Casimir bounds for a Heisenberg magnet on an infinite ladder with crossed diagonals

Site i has spin sᵢ and spin vector Sᵢ (ħ = 1). H is the sum of h over all shifts of the site numbers by multiples of 2. Enclose the ground-state energy per cell, e₀, for
  (a) h = −S₁·S₂ + 3S₁·S₃ + S₁·S₄ + S₂·S₃ + 3S₂·S₄, with all spins 3/2
  (b) h = 3S₁·S₂ + S₁·S₃ + 2S₁·S₄ + 2S₂·S₃ + S₂·S₄, with all spins 1
  (c) h = S₁·S₂ + S₁·S₃ + S₁·S₄ + S₂·S₃ + S₂·S₄, with all spins 5/2

(a) Giving each term its own lowest eigenvalue, e₀ ≥ −129/4. Larger blocks can do better, and the addition of angular momenta solves some of them. Translates of a term count as the same term.

If the spins of two groups of sites add up to p ≥ q, the scalar product of their spin vectors is at least −q(p + 1). Allowing stars (a site with some of its neighbours), write h as the sum of the left sides in
  −S₁·S₂ ≥ −9/4
  (1/2)S₃·(S₁ + S₅) ≥ −(1/2)·(3/2)·4 = −3
  S₃·(S₁ + S₂ + S₅ + S₆) ≥ −(3/2)·7 = −21/2
  (3/2)S₄·(S₂ + S₆) ≥ −(3/2)·(3/2)·4 = −9
The shared terms add up: (1/2)·2 + 1·2 = 3 for S₁·S₃; (3/2)·2 = 3 for S₂·S₄. So e₀ ≥ −99/4 = −24.75. Allowing fully connected groups gains nothing. Allowing bipartite blocks (two groups with every bond between them) gains nothing.

For an upper bound, take the state, repeated every four sites, with
  S₁ᶻ = S₂ᶻ = −3/2, S₃ᶻ = S₄ᶻ = 3/2
A bond between separate factors of the state gives ⟨Sᵢᶻ⟩⟨Sⱼᶻ⟩. Two cells give e₀ ≤ [−(−3/2)·(−3/2) + 3·(−3/2)·(3/2) + (−3/2)·(3/2) + (−3/2)·(3/2) + 3·(−3/2)·(3/2) − (3/2)·(3/2) + 3·(3/2)·(−3/2) + (3/2)·(−3/2) + (3/2)·(−3/2) + 3·(3/2)·(−3/2)]/2 = −81/4 = −20.25.

Hence −24.75 ≤ e₀ ≤ −20.25, a gap of 22% of the trial energy's depth below the spectrum's mean (at 0).

(b) Term by term, e₀ ≥ −18.

Allowing stars, write h as the sum of the left sides in
  S₁·S₂ ≥ −1·2 = −2
  S₃·(S₂ + S₄ + S₆) ≥ −1·4 = −4
  (1/2)S₃·(S₁ + S₂ + S₄ + S₅ + S₆) ≥ −(1/2)·1·6 = −3
  (1/2)S₄·(S₁ + S₂ + S₃ + S₅ + S₆) ≥ −3
Here 1 + 1 + 1/2 + 1/2 = 3 for S₁·S₂; 1 + 1/2 + 1/2 = 2 for S₂·S₃, S₁·S₄; (1/2)·2 = 1 for S₁·S₃, S₂·S₄. So e₀ ≥ −12.

Over all pairs of a group with total spin S, Σ Sᵢ·Sⱼ = [S(S+1) − Σ sᵢ(sᵢ+1)]/2. Allowing fully connected groups, write h as the sum of the left sides in
  S₃·(S₂ + S₄ + S₆) ≥ −4
  S₁·S₂ + S₁·S₃ + S₁·S₄ + S₂·S₃ + S₂·S₄ + S₃·S₄ ≥ (0 − 4·2)/2 = −4
Here 1 + 1 = 2 for S₂·S₃, S₁·S₄; 1 + 1·2 = 3 for S₁·S₂. So e₀ ≥ −8. Allowing bipartite blocks gains nothing.

For an upper bound, take the state, repeated every four sites, with
  S₂ + S₄ (spin 2) and S₁ + S₃ (spin 2) coupled to spin 0, with scalar product −6
In a group of sites at its largest spin p, Sᵢ acts as sᵢ/p times the group's spin, and an inner bond gives sᵢsⱼ. Two cells give e₀ ≤ [3·(−3/2) + 1 + 2·(−3/2) + 2·(−3/2) + 1 + 3·(−3/2)]/2 = −13/2 = −6.5.

Hence −8 ≤ e₀ ≤ −6.5, a gap of 23% of the trial energy's depth below the spectrum's mean (at 0). A ring of 8 sites gives −7.345 (uncertified).

(c) Term by term, e₀ ≥ −175/4.

Allowing stars, write h as the sum of the left sides in
  (1/2)S₃·(S₁ + S₂ + S₄ + S₅ + S₆) ≥ −(1/2)·(5/2)·(27/2) = −135/8
  (1/2)S₄·(S₁ + S₂ + S₃ + S₅ + S₆) ≥ −135/8
Here (1/2)·2 = 1 for S₁·S₃, S₂·S₄; 1/2 + 1/2 = 1 for S₂·S₃, S₁·S₂, S₁·S₄. So e₀ ≥ −135/4 = −33.75.

Allowing fully connected groups, write h as the sum of the left sides in
  (1/4)S₃·(S₁ + S₂ + S₅ + S₆) ≥ −(1/4)·(5/2)·11 = −55/8
  (1/4)S₄·(S₁ + S₂ + S₅ + S₆) ≥ −55/8
  (1/2)[S₁·S₂ + S₁·S₃ + S₁·S₄ + S₂·S₃ + S₂·S₄ + S₃·S₄] ≥ (1/2)(0 − 4·(35/4))/2 = −35/4
Here (1/4)·2 + 1/2 = 1 for S₁·S₃, S₂·S₄; 1/4 + 1/4 + 1/2 = 1 for S₂·S₃, S₁·S₄; (1/2)·2 = 1 for S₁·S₂. So e₀ ≥ −45/2 = −22.5. Allowing bipartite blocks gains nothing.

For an upper bound, take the state, repeated every four sites, with
  S₁ᶻ = S₂ᶻ = 5/2, S₃ᶻ = S₄ᶻ = −5/2
Two cells give e₀ ≤ [(5/2)·(5/2) + (5/2)·(−5/2) + (5/2)·(−5/2) + (5/2)·(−5/2) + (5/2)·(−5/2) + (−5/2)·(−5/2) + (−5/2)·(5/2) + (−5/2)·(5/2) + (−5/2)·(5/2) + (−5/2)·(5/2)]/2 = −75/4 = −18.75.

Hence −22.5 ≤ e₀ ≤ −18.75, a gap of 20% of the trial energy's depth below the spectrum's mean (at 0).